Entropy of a five-state model with exclusions on the square lattice

Each site of the infinite square lattice is in one of the states a, b, c, d, e. Nearest neighbours may not form the pairs ae, bb, cc, cd, ce, dd or de, in either order. All allowed configurations have weight 1. Bound κ = lim Z^(1/N), where Z sums these weights on a rectangle of N sites with free boundaries. The entropy per site is ln κ.

Bounds are rounded outwards (lower ones down, upper ones up), and the gaps between them come from the printed numbers.

Let λₙ and μₙ be the growth factors of Z per row on an open strip and on a cylinder, with rows of n sites. Building Z column by column instead uses a matrix S that is symmetric, because the weights are mirror symmetric. Rayleigh's principle for S, with half of a strip as trial vector, gives κ^(n−m) ≥ λₙ/λₘ for odd m < n, and tr Sⁿ gives κⁿ ≤ μₙ for even n (Calkin–Wilf).

Each growth factor is the top eigenvalue of a transfer matrix T. Rows equivalent under spatial symmetry or exchanging c with d form one class, as do those joined by a slash, which continue alike. Entry (i, j) sums the weights of all rows of class j that can follow one of class i. Rows that are forbidden, or that nothing can follow, are left out.

Strip of 1, on a, b, c, e: T = [1 1 2 0; 1 0 2 1; 1 1 0 0; 0 1 0 1] has the characteristic factor x⁴ − 2x³ − 5x² + 4x + 4, so λ₁ ≈ 3.0664.
Strip of 2, on aa, ab, ac, bc, be, ee: T = [1 2 4 4 0 0; 1 1 4 2 1 0; 1 2 2 2 0 0; 1 1 2 2 1 0; 0 1 0 2 1 1; 0 0 0 0 2 1] has the characteristic factor x⁴ − 9x³ + 6x² + 36x − 24, so λ₂ ≈ 7.6555. Closing it changes nothing, so μ₂ = λ₂.
Strip of 3, on aaa, aab, aac, aba, abc, abe, aca, acb, bab, bac, bcb, beb, bee, cac/cad, cbc/cbd, cbe, ebe, eee: T = [1 2 4 1 4 0 2 4 1 4 2 0 0 4 4 0 0 0; 1 1 4 1 4 1 2 2 0 2 0 0 0 4 4 2 0 0; 1 2 2 1 2 0 2 4 1 2 2 0 0 0 0 0 0 0; 1 2 4 0 0 0 2 4 1 4 2 1 0 4 0 0 0 0; 1 2 2 0 0 0 2 4 1 2 2 1 0 0 0 0 0 0; 0 1 0 0 0 0 0 2 1 2 2 1 1 0 0 0 0 0; 1 2 4 1 4 0 0 0 1 4 0 0 0 4 4 0 0 0; 1 1 4 1 4 1 0 0 0 2 0 0 0 4 4 2 0 0; 1 0 4 1 4 2 2 0 0 0 0 0 0 4 4 4 1 0; 1 1 2 1 2 1 2 2 0 2 0 0 0 0 0 0 0 0; 1 0 4 1 4 2 0 0 0 0 0 0 0 4 4 4 1 0; 0 0 0 1 4 2 0 0 0 0 0 0 0 0 4 4 1 1; 0 0 0 0 0 1 0 0 0 0 0 0 1 0 0 2 1 1; 1 2 0 1 0 0 2 4 1 0 2 0 0 0 0 0 0 0; 1 2 0 0 0 0 2 4 1 0 2 1 0 0 0 0 0 0; 0 1 0 0 0 0 0 2 1 0 2 1 1 0 0 0 0 0; 0 0 0 0 0 0 0 0 1 0 2 1 2 0 0 0 0 1; 0 0 0 0 0 0 0 0 0 0 0 1 2 0 0 0 1 1] maps (175, 138, 112, 135, 98, 47, 128, 113, 119, 79, 106, 57, 8, 83, 79, 39, 21, 5) to (3429, 2701, 2203, 2643, 1929, 918, 2509, 2219, 2325, 1555, 2069, 1119, 159, 1625, 1547, 760, 409, 99), so 409/21 ≤ λ₃ ≤ 159/8. Numerically, λ₃ ≈ 19.612.
Cylinder of 3, on aaa, aab, aac, abc, bee, eee: T = [1 3 6 12 0 0; 1 2 6 8 0 0; 1 3 4 8 0 0; 1 2 4 6 0 0; 0 0 0 0 2 1; 0 0 0 0 3 1] has the characteristic factor x⁴ − 13x³ − 31x² − 12x + 4, so μ₃ ≈ 15.104.
Cylinder of 4, on aaaa, aaab, aaac, aabc, abab, abac, abcb, abeb, acac/acad, acbc/acbd, bcbc/bcbd, bcbe, bebe, beee, eeee: T = [1 4 8 16 2 8 8 0 8 16 8 0 0 0 0; 1 3 8 12 1 6 4 1 8 12 4 2 0 0 0; 1 4 6 12 2 6 6 0 4 8 4 0 0 0 0; 1 3 6 10 1 4 4 1 4 8 4 2 0 0 0; 1 2 8 8 1 4 4 2 8 8 4 4 1 0 0; 1 3 6 8 1 6 2 1 4 4 0 0 0 0 0; 1 2 6 8 1 2 4 2 4 8 4 4 1 0 0; 0 1 0 4 1 2 4 2 0 4 4 4 1 1 0; 1 4 4 8 2 4 4 0 4 8 4 0 0 0 0; 1 3 4 8 1 2 4 1 4 8 4 2 0 0 0; 1 2 4 8 1 0 4 2 4 8 4 4 1 0 0; 0 1 0 4 1 0 4 2 0 4 4 4 1 1 0; 0 0 0 0 1 0 4 2 0 0 4 4 1 2 1; 0 0 0 0 0 0 0 1 0 0 0 2 1 3 1; 0 0 0 0 0 0 0 0 0 0 0 0 2 4 1], so μ₄ ≈ 45.710.

Each eigenvalue lies between a Rayleigh quotient and the largest ratio (Tv)ᵢ/vᵢ of a positive vector (Collatz–Wielandt), and what follows uses those enclosures unrounded, or the exact values. The table takes the best m, and gives the least gap so far in ln κ over the entropy, Δ ≈ 0.944 per site. The time at n = 5 includes finding μ₅.
n | m | κ ≥ | κ ≤ | gap/Δ | time
2 | 1 | 2.4965 | 2.7669 | 11% | <0.01 s
3 | 1 | 2.5289 | – | 9.5% | <0.01 s
4 | 3 | 2.5662 | 2.6002 | 1.4% | 0.01 s
5 | 3 | 2.5666 | – | 1.4% | 0.04 s
6 | 5 | 2.5671 | 2.5786 | 0.47% | 0.4 s
7 | 5 | 2.5672 | – | 0.47% | 0.4 s
8 | 7 | 2.5672 | 2.5721 | 0.20% | 14 s

Parity matters here: μ₃^(1/3) = 2.472 is below κ. The trial vector may also weight the states a, b, c, d, e along each side of the strip: (6, 5, 5, 5, 2) lifts √(λ₃/λ₁) from 2.5289 to 2.5615, and (2, 2, 4, 1, 1) lifts √(λ₅/λ₃) from 2.56665 to 2.56701.

Altogether 0.9428 ≤ ln κ ≤ 0.9448. With activities exp(∓0.1) for state a, μ₈ gives κ ≤ 2.4572 and κ ≤ 2.7014. By convexity, with κ ≥ 2.5672, its share ρ of the sites obeys 0.437 ≤ ρ ≤ 0.510.